A sum of squares for the transverse-field Ising model on a wheel with five spokes

Each site has a spin ½ with Pauli matrices X, Y, Z, and a string is a product of these. Enclose the lowest eigenvalue E₀ of
  (a) H = −Z₁Z₂ − Z₁Z₅ − Z₁Z₆ − Z₂Z₃ − Z₂Z₆ − Z₃Z₄ − Z₃Z₆ − Z₄Z₅ − Z₄Z₆ − Z₅Z₆ − 2X₁ − 2X₂ − 2X₃ − 2X₄ − 2X₅ − 2X₆
  (b) H = −Z₁Z₂ − Z₁Z₅ − Z₁Z₆ − Z₂Z₃ − Z₂Z₆ − Z₃Z₄ − Z₃Z₆ − Z₄Z₅ − Z₄Z₆ − Z₅Z₆ − 4X₁ − 4X₂ − 4X₃ − 4X₄ − 4X₅ − 4X₆

Bounds are rounded outwards (lower ones down, upper ones up). Unless stated otherwise, percentages come from the rounded numbers as printed.

(a) Giving each term its own lowest eigenvalue, E₀ ≥ −22. The aim is to write the energy as a constant plus squares A†A, whose means cannot be negative. H is unchanged by the site permutations (1 2 3 4 5) and (1 2)(3 5). Average the ground state over the group that these generate, and write ≃ between operators that then have equal means. Then H ≃ −5Z₁Z₂ − 5Z₁Z₆ − 10X₁ − 2X₆. In A†A, two strings with real coefficients leave a cross term only if they commute, and a relative factor i reverses that. Take
  A₁ = 4 − 2Z₁Z₆ − 3Z₂Z₆ + 6Z₃Z₆ − Z₄Z₆ − 5X₆ − 5iY₃Z₆ − iZ₄Y₆ − 2iZ₅Y₆
    A₁†A₁ = 121 − 16Z₁Z₆ − 24Z₂Z₆ + 48Z₃Z₆ − 18Z₄Z₆ − 38X₆ + 12Z₁Z₂ − 24Z₁Z₃ + 4Z₁Z₄ + 4Z₁Z₄X₆ + 8Z₁Z₅X₆ − 36Z₂Z₃ + 6Z₂Z₄ + 6Z₂Z₄X₆ + 12Z₂Z₅X₆ − 12Z₃Z₄ − 60X₃ − 12Z₃Z₄X₆ − 24Z₃Z₅X₆ + 4Z₄Z₅X₆ + 50Y₃Y₆ − 20Z₅Z₆ + 4Z₄Z₅ ≃ 121 − 30Z₁Z₆ − 38X₆ − 32Z₁Z₂ − 14Z₁Z₃ − 2Z₁Z₃X₆ − 60X₁ + 50Y₁Y₆
  A₂ = Z₂ + 3Z₆ − 6Z₃ + Z₄ + 4iY₃ − iY₆
    A₂†A₂ = 64 + 6Z₂Z₆ − 12Z₂Z₃ + 2Z₂Z₄ − 36Z₃Z₆ + 6Z₄Z₆ − 6X₆ − 12Z₃Z₄ − 48X₃ − 8Y₃Y₆ ≃ 64 − 24Z₁Z₆ − 24Z₁Z₂ + 2Z₁Z₃ − 6X₆ − 48X₁ − 8Y₁Y₆
Let W = A₁†A₁ + 7A₂†A₂, and compare it with the energy term by term:
operator | coefficient in W | in 40H
Z₁Z₂ | −32 + 7·(−24) = −200 | −200
Z₁Z₆ | −30 + 7·(−24) = −198 | −200
X₁ | −60 + 7·(−48) = −396 | −400
X₆ | −38 + 7·(−6) = −80 | −80
Z₁Z₃ | −14 + 7·2 = 0 | 0
Z₁Z₃X₆ | −2 | 0
Y₁Y₆ | 50 + 7·(−8) = −6 | 0
1 | 121 + 7·64 = 569 | 0
So 40H ≃ W − 569 − 2Z₁Z₆ − 4X₁ + 2Z₁Z₃X₆ + 6Y₁Y₆. As ⟨W⟩ ≥ 0 and no string's mean exceeds 1 in size, E₀ ≥ (−569 − 2 − 4 − 2 − 6)/40 = −14.575.

For an upper bound, take these blocks side by side (unnormalized, with Z = 1 on ↑):
  |↑↑⟩ + 2|↑↓⟩ + 2|↓↑⟩ + 6|↓↓⟩ on sites 1 and 2, with ⟨X₁⟩ = ⟨X₂⟩ = 28/45, ⟨Z₁⟩ = ⟨Z₂⟩ = −7/9, ⟨Z₁Z₂⟩ = 29/45
  |↑↑⟩ + 3|↑↓⟩ + 2|↓↑⟩ + 7|↓↓⟩ on sites 3 and 6, with ⟨X₃⟩ = 46/63, ⟨Z₃⟩ = −43/63, ⟨X₆⟩ = 34/63, ⟨Z₆⟩ = −53/63, ⟨Z₃Z₆⟩ = 37/63
  |↑↑⟩ + 2|↑↓⟩ + 2|↓↑⟩ + 5|↓↓⟩ on sites 4 and 5, with ⟨X₄⟩ = ⟨X₅⟩ = 12/17, ⟨Z₄⟩ = ⟨Z₅⟩ = −12/17, ⟨Z₄Z₅⟩ = 9/17
A term's mean is the product of its parts' means in the blocks. This gives ⟨H⟩ = −29/45 − (−7/9)·(−12/17) − (−7/9)·(−53/63) − (−7/9)·(−43/63) − (−7/9)·(−53/63) − (−43/63)·(−12/17) − 37/63 − 9/17 − (−12/17)·(−53/63) − (−12/17)·(−53/63) − 2·(28/45) − 2·(28/45) − 2·(46/63) − 2·(12/17) − 2·(12/17) − 2·(34/63) ≤ −13.6712.

Hence −14.575 ≤ E₀ ≤ −13.6712, a gap of 6.6% of the trial energy's depth below the spectrum's mean (at 0). Numerically (uncertified) E₀ ≈ −14.1363, so the upper bound has 51% of the slack. Of the unrounded lower bound's slack in the ground state, in shares rounded to add up, the squares in turn hold 24%, 23%, and the leftover terms 53%.

(b) Term by term, E₀ ≥ −34. Average as before. Then H ≃ −5Z₁Z₂ − 5Z₁Z₆ − 20X₁ − 4X₆. Take
  A₁ = 7 − Z₂Z₃ − Z₃Z₄ − Z₃Z₆ − 7X₃
    A₁² = 101 − 14Z₂Z₃ − 14Z₃Z₄ − 14Z₃Z₆ − 98X₃ + 2Z₂Z₄ + 2Z₂Z₆ + 2Z₄Z₆ ≃ 101 − 28Z₁Z₂ − 10Z₁Z₆ − 98X₁ + 2Z₁Z₃
  A₂ = Z₁ − Z₂ + 5Z₆ − 2Z₃ − Z₄ − 4iY₆
    A₂†A₂ = 48 − 2Z₁Z₂ + 10Z₁Z₆ − 4Z₁Z₃ − 2Z₁Z₄ − 10Z₂Z₆ + 4Z₂Z₃ + 2Z₂Z₄ − 20Z₃Z₆ − 10Z₄Z₆ − 40X₆ + 4Z₃Z₄ ≃ 48 + 6Z₁Z₂ − 30Z₁Z₆ − 4Z₁Z₃ − 40X₆
Let W = 2A₁² + A₂†A₂:
operator | in W | in 10H
Z₁Z₂ | 2·(−28) + 6 = −50 | −50
Z₁Z₆ | 2·(−10) − 30 = −50 | −50
X₁ | 2·(−98) = −196 | −200
X₆ | −40 | −40
Z₁Z₃ | 2·2 − 4 = 0 | 0
1 | 2·101 + 48 = 250 | 0
So 10H ≃ W − 250 − 4X₁. Thus E₀ ≥ (−250 − 4)/10 = −127/5 = −25.4.

For an upper bound, take these blocks side by side:
  7|↑↑↑⟩ + 6|↑↑↓⟩ + 6|↑↓↑⟩ + 5|↑↓↓⟩ + 5|↓↑↑⟩ + 6|↓↑↓⟩ + 6|↓↓↑⟩ + 7|↓↓↓⟩ on sites 1, 2 and 5, with ⟨X₁⟩ = 71/73, ⟨Z₁⟩ = ⟨Z₂⟩ = ⟨Z₅⟩ = 0, ⟨X₂⟩ = ⟨X₅⟩ = 72/73, ⟨Z₁Z₂⟩ = ⟨Z₁Z₅⟩ = 12/73
  4|↑↑↑⟩ + 3|↑↑↓⟩ + 3|↑↓↑⟩ + 3|↑↓↓⟩ + 3|↓↑↑⟩ + 3|↓↑↓⟩ + 3|↓↓↑⟩ + 4|↓↓↓⟩ on sites 3, 4 and 6, with ⟨X₃⟩ = ⟨X₄⟩ = ⟨X₆⟩ = 42/43, ⟨Z₃⟩ = ⟨Z₄⟩ = ⟨Z₆⟩ = 0, ⟨Z₃Z₄⟩ = ⟨Z₃Z₆⟩ = ⟨Z₄Z₆⟩ = 7/43
This gives ⟨H⟩ = −12/73 − 12/73 − 7/43 − 7/43 − 7/43 − 4·(71/73) − 4·(72/73) − 4·(42/43) − 4·(42/43) − 4·(72/73) − 4·(42/43) ≤ −24.3188.

Hence −25.4 ≤ E₀ ≤ −24.3188, a gap of 4.4% of the trial energy's depth below the spectrum's mean (at 0). Numerically E₀ ≈ −24.7896, so the lower bound has 56% of the slack. The squares hold 6%, 91%, and the leftover terms 3%.